Bottom of the lowest band, from local energies, in a tetragonal lattice with space group P4₁22

A particle in the infinite continuum has H = −∇² + V, where

V = 0.5 C₁ + 0.4 C₂
C₁ = cos x + cos y
C₂ = sin x sin z − sin y cos z

The coordinates are the phases bᵢ·r of the cell's reciprocal basis, so ∇² = ∂x² + ∂y² + 0.75∂z², with energies in units of ħ²b₁²/2m. Reciprocal vectors G = (h, j, l) have integer entries, and |G|² = h² + j² + 0.75l². Bound the least energy E₀, which is measured from V's mean.

Bounds are rounded outwards (lower ones down, upper ones up). Percentages come from the printed numbers.

Term by term V ≥ −(0.5×2 + 0.4×2) = −1.8, and subdividing the cell proves V ≥ v = −1.15. To improve on E₀ ≥ −1.15, write H = (∇ + ∇S)†·(∇ + ∇S) + ε, with S real and periodic. Here ε = V + ∇²S − |∇S|² is the local energy of exp(−S). The first term is nonnegative and annihilates exp(−S), so min ε ≤ E₀ ≤ max ε (Barta).

Build S from C₁ and C₂. Each symmetrized wave C below has −∇²C = tC, so its coefficient in ∇Cᵢ·∇Cⱼ is that in CᵢCⱼ times (tᵢ + tⱼ − t)/2.

wave | t | size at most
C₁ | 1 | 2
C₂ | 1.75 | 2
C₃ = cos x cos y | 2 | 1
C₄ = cos x sin y cos z − sin x cos y sin z | 2.75 | 2
C₅ = cos 2x + cos 2y | 4 | 2
C₆ = sin 2x sin z − sin 2y cos z | 4.75 | 2
C₇ = sin x sin y sin 2z | 5 | 1
C₈ = cos 2x cos 2z − cos 2y cos 2z | 7 | 2

C₁² = 1 + 2 C₃ + (1/2) C₅, so |∇C₁|² = 1 − (1/2) C₅
C₁C₂ = −C₄ + (1/2) C₆, so ∇C₁·∇C₂ = −(1/2) C₆
C₂² = 1/2 − (1/4) C₅ − C₇ + (1/4) C₈, so |∇C₂|² = 7/8 + (1/16) C₅ + (3/4) C₇ − (7/16) C₈

For S = s₁C₁ + s₂C₂, ε has mean −s₁² − 0.875 s₂², and its terms include C₁ times 0.5 − s₁ and C₂ times 0.4 − 1.75 s₂.

The coefficients 0.5 and 8/35 would make ∇²S cancel V. Tuned for a term-by-term estimate, S = 0.38 C₁ + 0.23 C₂ gives
ε = −0.1906875 + 0.12 C₁ − 0.0025 C₂ + 0.06889375 C₅ + 0.0874 C₆ − 0.039675 C₇ + 0.02314375 C₈.
The waves add up to at most 0.6436 in size, so E₀ ≥ −0.835.

Tuned for the true minimum, S = 0.34 C₁ + 0.18 C₂ gives
ε = −0.14395 + 0.16 C₁ + 0.085 C₂ + 0.055775 C₅ + 0.0612 C₆ − 0.0243 C₇ + 0.014175 C₈.
Subdivision proves −0.403 ≤ ε ≤ 0.35 everywhere.

Since min ε is concave in S, it can be maximized numerically, and then proved by subdivision. The listed waves join S in order of their terms' sizes in the last ε above. The shortfall is measured from the upper end of −0.266831 ≤ E₀ ≤ −0.266830, which Ritz's method and a Schur complement give in 642 fully symmetric functions (the ground state is positive, so it has that symmetry).

waves in S | rounded coefficients of C₁, C₂ | E₀ ≥ | relative shortfall | time
C₁ and C₂ | 0.34, 0.18 | −0.403 | 51% | 90 ms
+ C₅, C₆ | 0.43, 0.20 | −0.322 | 21% | 0.2 s
+ C₃, C₄, C₇, C₈ | 0.43, 0.21 | −0.298 | 12% | 0.5 s
+ 8 more from the previous row's ε | 0.46, 0.22 | −0.2754 | 3.2% | 0.7 s
+ 16 more from the previous row's ε | 0.47, 0.22 | −0.26770 | 0.33% | 1.2 s

Second-order perturbation theory gives −0.5²×1/1 − 0.4²×(1/2)/1.75 ≈ −0.2957, which is provably too low, by about 11% of |E₀|.

Scale V by λ, and compare the first row's bound and relative shortfall with those of the Schur complement on the 3 functions of least t, which lowers λV among the rest to a floor proved afresh for each λ. Barta's bounds use the unrounded coefficients.

λ | E₀ at most | floor of λV | rounded coefficients in S | Barta | Schur
0.25 | −0.018343 | −0.288 | 0.12, 0.055 | −0.0367 (100%) | −0.018369 (0.14%)
1 | −0.266830 | −1.15 | 0.34, 0.18 | −0.403 (51%) | −0.291 (9.1%)
4 | −2.46 | −4.6 | 0.79, 0.47 | −2.77 (13%) | −3.96 (61%)
16 | −13.87 | −18.4 | 1.6, 1.1 | −14.33 (3.3%) | −21.4 (54%)

Barta's bound is the higher only at λ = 4 and 16.